Completing the square for a quadratic-plus-quartic potential in five dimensions

(a) A particle in five dimensions has H = −∇² + V with V = r⁴/4 − 2r² (ħ²/2m = 1). E₀ is its lowest energy with angular momentum ℓ = 1. Bound E₀ from below by factorizing H, and from above by a trial state.
(b) As in (a), with ℓ = 2.
(c) As in (a), with ℓ = 3.

Bounds are rounded outwards (lower ones down, upper ones up). Gaps, and the percentages by which bounds miss, come from the rounded numbers as printed.

(a) Writing ψ = rYf(r), with Y a spherical harmonic, makes f a radial function in 7 dimensions, with ∇²f = f″ + 6f′/r and weight r⁶.

For real W(r), integrating ‖f′ + Wf‖² by parts gives H = A†A + U, with A = d/dr + W and U = V + div W − W², where div W = W′ + 6W/r (it is enough to treat f that vanish near r = 0). As A†A ≥ 0, E₀ ≥ inf U, and a number lies under U if the difference can be written with no negative term.

With W = ar², U = (1/4 − a²)r⁴ − 2r² + 8ar, and inf U is largest near a = 0.338. For W = r²/3,
  div W = 8r/3 and W² = r⁴/9
  U = 5r⁴/36 − 2r² + 8r/3
  U + 17/30 = 5r⁴/36 − 2r² + 8r/3 + 17/30 = (r − 9/4)²(5r²/36 + 5r/8 + 379/3648) + (5/912)(r − 109/40)² ≥ 0
so E₀ ≥ −17/30 > −0.567.

Upper bound. The mean energy of any trial state is at least E₀. Take f = φ = r^(8/3) e^(−2r²/3), so that f′/φ = 8/(3r) − 4r/3. Averaging over the normalized φ², ⟨rⁿ⁺²⟩/⟨rⁿ⟩ = (3n + 37)/8, so ⟨1/r²⟩ = 8/31, ⟨r²⟩ = 37/8 and ⟨r⁴⟩ = 1591/64. Then
  kinetic = ⟨16r²/9 − 64/9 + 64/(9r²)⟩ = 74/9 − 64/9 + 512/279 = 274/93
  potential = ⟨r⁴/4 − 2r²⟩ = 1591/256 − 37/4 = −777/256
and E₀ ≤ 274/93 − 777/256 = −2117/23808 < −0.088.

So −0.567 ≤ E₀ ≤ −0.088, a gap of 12% of the height above the bottom of the well (3.85). Numerically (uncertified) E₀ ≈ −0.1516. On the same scale the lower bound misses it by 11%, and the upper by 1.7%. In the numerical state, ⟨A†A⟩ makes up 7% of E₀ + 17/30 and ⟨U + 17/30⟩ the other 93%.

(b) Writing ψ = r²Yf(r), with Y a spherical harmonic, makes f a radial function in 9 dimensions, with ∇²f = f″ + 8f′/r and weight r⁸.

For real W(r), integrating ‖f′ + Wf‖² by parts gives H = A†A + U, with A = d/dr + W and U = V + div W − W², where div W = W′ + 8W/r (it is enough to treat f that vanish near r = 0).

With W = ar, U = r⁴/4 − (a² + 2)r² + 9a, and inf U is largest near a = 0.834. For W = 3r/4,
  div W = 27/4 and W² = 9r²/16
  U = r⁴/4 − 41r²/16 + 27/4
  U − 1/6 = r⁴/4 − 41r²/16 + 79/12 = (1/4)(r² − 41/8)² + 13/768 ≥ 0
so E₀ ≥ 1/6 > 0.166.

Upper bound. Take f = φ = r³ e^(−3r²/4), so that f′/φ = 3/r − 3r/2. Averaging over the normalized φ², ⟨rⁿ⁺²⟩/⟨rⁿ⟩ = (n + 15)/3, so ⟨1/r²⟩ = 3/13, ⟨r²⟩ = 5 and ⟨r⁴⟩ = 85/3. Then
  kinetic = ⟨9r²/4 − 9 + 9/r²⟩ = 45/4 − 9 + 27/13 = 225/52
  potential = ⟨r⁴/4 − 2r²⟩ = 85/12 − 10 = −35/12
and E₀ ≤ 225/52 − 35/12 = 55/39 < 1.411.

So 0.166 ≤ E₀ ≤ 1.411, a gap of 23% of the height above the bottom of the well (5.36). Numerically (uncertified) E₀ ≈ 1.3610. On the same scale the lower bound misses it by 22%, and the upper by 0.93%. In the numerical state, ⟨A†A⟩ makes up 25% of E₀ − 1/6 and ⟨U − 1/6⟩ the other 75%.

(c) Writing ψ = r³Yf(r), with Y a spherical harmonic, makes f a radial function in 11 dimensions, with ∇²f = f″ + 10f′/r and weight r¹⁰.

For real W(r), integrating ‖f′ + Wf‖² by parts gives H = A†A + U, with A = d/dr + W and U = V + div W − W², where div W = W′ + 10W/r (it is enough to treat f that vanish near r = 0).

With W = ar, U = r⁴/4 − (a² + 2)r² + 11a, and inf U is largest near a = 0.949. For W = r,
  div W = 11 and W² = r²
  U = r⁴/4 − 3r² + 11
  U − 2 = r⁴/4 − 3r² + 9 = (1/4)(r² − 6)² ≥ 0
so E₀ ≥ 2.

Upper bound. Take f = φ = r^(5/2) e^(−3r²/4), so that f′/φ = 5/(2r) − 3r/2. Averaging over the normalized φ², ⟨rⁿ⁺²⟩/⟨rⁿ⟩ = (n + 16)/3, so ⟨1/r²⟩ = 3/14, ⟨r²⟩ = 16/3 and ⟨r⁴⟩ = 32. Then
  kinetic = ⟨9r²/4 − 15/2 + 25/(4r²)⟩ = 12 − 15/2 + 75/56 = 327/56
  potential = ⟨r⁴/4 − 2r²⟩ = 8 − 32/3 = −8/3
and E₀ ≤ 327/56 − 8/3 = 533/168 < 3.173.

So 2.000 ≤ E₀ ≤ 3.173, a gap of 16% of the height above the bottom of the well (7.14). Numerically (uncertified) E₀ ≈ 3.1354. On the same scale the lower bound misses it by 16%, and the upper by 0.53%. In the numerical state, ⟨A†A⟩ makes up 16% of E₀ − 2 and ⟨U − 2⟩ the other 84%.